Bottom of the lowest band, from local energies, in a body-centred tetragonal lattice with space group I4/mmm

A particle in the infinite continuum has H = −∇² + V, where

V = 2 C₁ − 4 C₂
C₁ = cos x cos z + cos y cos z
C₂ = cos x cos y

The coordinates are the phases bᵢ·r of the conventional cell's reciprocal basis, so ∇² = ∂x² + ∂y² + 0.75∂z², with energies in units of ħ²b₁²/2m. Reciprocal vectors G = (h, j, l) have integer entries with h + j + l even, and |G|² = h² + j² + 0.75l². Bound the least energy E₀, which is measured from V's mean.

Bounds are rounded outwards (lower ones down, upper ones up). Percentages come from the printed numbers.

Term by term, V ≥ v = −(2×2 + 4×1) = −8. To improve on E₀ ≥ −8, write H = (∇ + ∇S)†·(∇ + ∇S) + ε, with S real and periodic. Here ε = V + ∇²S − |∇S|² is the local energy of exp(−S). The first term is nonnegative and annihilates exp(−S), so min ε ≤ E₀ ≤ max ε (Barta).

Build S from C₁ and C₂. Each symmetrized wave C below has −∇²C = tC, so its coefficient in ∇Cᵢ·∇Cⱼ is that in CᵢCⱼ times (tᵢ + tⱼ − t)/2.

wave | t | size at most
C₁ | 1.75 | 2
C₂ | 2 | 1
C₃ = cos 2z | 3 | 1
C₄ = cos 2x + cos 2y | 4 | 2
C₅ = cos x cos y cos 2z | 5 | 1
C₆ = cos 2x cos y cos z + cos x cos 2y cos z | 5.75 | 2
C₇ = cos 2x cos 2z + cos 2y cos 2z | 7 | 2
C₈ = cos 2x cos 2y | 8 | 1

C₁² = 1/2 + C₂ + (1/2) C₃ + (1/4) C₄ + C₅ + (1/4) C₇, so |∇C₁|² = 7/8 + (3/4) C₂ + (1/8) C₃ − (1/16) C₄ − (3/4) C₅ − (7/16) C₇
C₁C₂ = (1/2) C₁ + (1/2) C₆, so ∇C₁·∇C₂ = (1/2) C₁ − (1/2) C₆
C₂² = 1/4 + (1/4) C₄ + (1/4) C₈, so |∇C₂|² = 1/2 − (1/2) C₈

For S = s₁C₁ + s₂C₂, ε has mean −0.875 s₁² − 0.5 s₂², and its terms include C₁ times 2 − 1.75 s₁ − s₁s₂ and C₂ times −4 − 2 s₂ − 0.75 s₁².

The coefficients 8/7 and −2 would make ∇²S cancel V. Tuned for a term-by-term estimate, S = −C₂ gives
ε = −0.5 + 2 C₁ − 2 C₂ + 0.5 C₈.
The waves add up to at most 6.500 in size, so E₀ ≥ −7.00.

Tuned for the true minimum, S = 0.71 C₁ − 0.87 C₂ gives
ε = −0.8195375 + 1.3752 C₁ − 2.638075 C₂ − 0.0630125 C₃ + 0.03150625 C₄ + 0.378075 C₅ − 0.6177 C₆ + 0.22054375 C₇ + 0.37845 C₈.
Subdivision proves −4.17 ≤ ε ≤ 2.3 everywhere.

Since min ε is concave in S, it can be maximized numerically, and then proved by subdivision. The listed waves join S in order of their terms' sizes in the last ε above. The shortfall is measured from the upper end of −3.6868 ≤ E₀ ≤ −3.6867, which Ritz's method and a Schur complement give in 851 fully symmetric functions (the ground state is positive, so it has that symmetry).

waves in S | rounded coefficients of C₁, C₂ | E₀ ≥ | relative shortfall | time
C₁ and C₂ | 0.72, −0.87 | −4.163 | 13% | 64 ms
+ C₆, C₇ | 0.88, −1.2 | −3.898 | 5.7% | 1.7 s
+ C₃, C₄, C₅, C₈ | 0.96, −1.2 | −3.819 | 3.6% | 0.5 s
+ 8 more from the previous row's ε | 1.1, −1.4 | −3.736 | 1.3% | 0.8 s

Add one wave to C₁ and C₂ and optimize again. C₃ with a rounded coefficient of −0.047 gives E₀ ≥ −4.140 (removing 4.8% of the shortfall), C₄ with −0.022 gives −4.142 (4.4%), C₅ with 0.079 gives −4.108 (12%), C₆ with −0.11 gives −3.934 (48%), C₇ with 0.057 gives −4.009 (32%) and C₈ with 0.023 gives −4.104 (12%).

Second-order perturbation theory gives −2²×(1/2)/1.75 − 4²×(1/4)/2 ≈ −3.143, which is provably too high, by about 15% of |E₀|.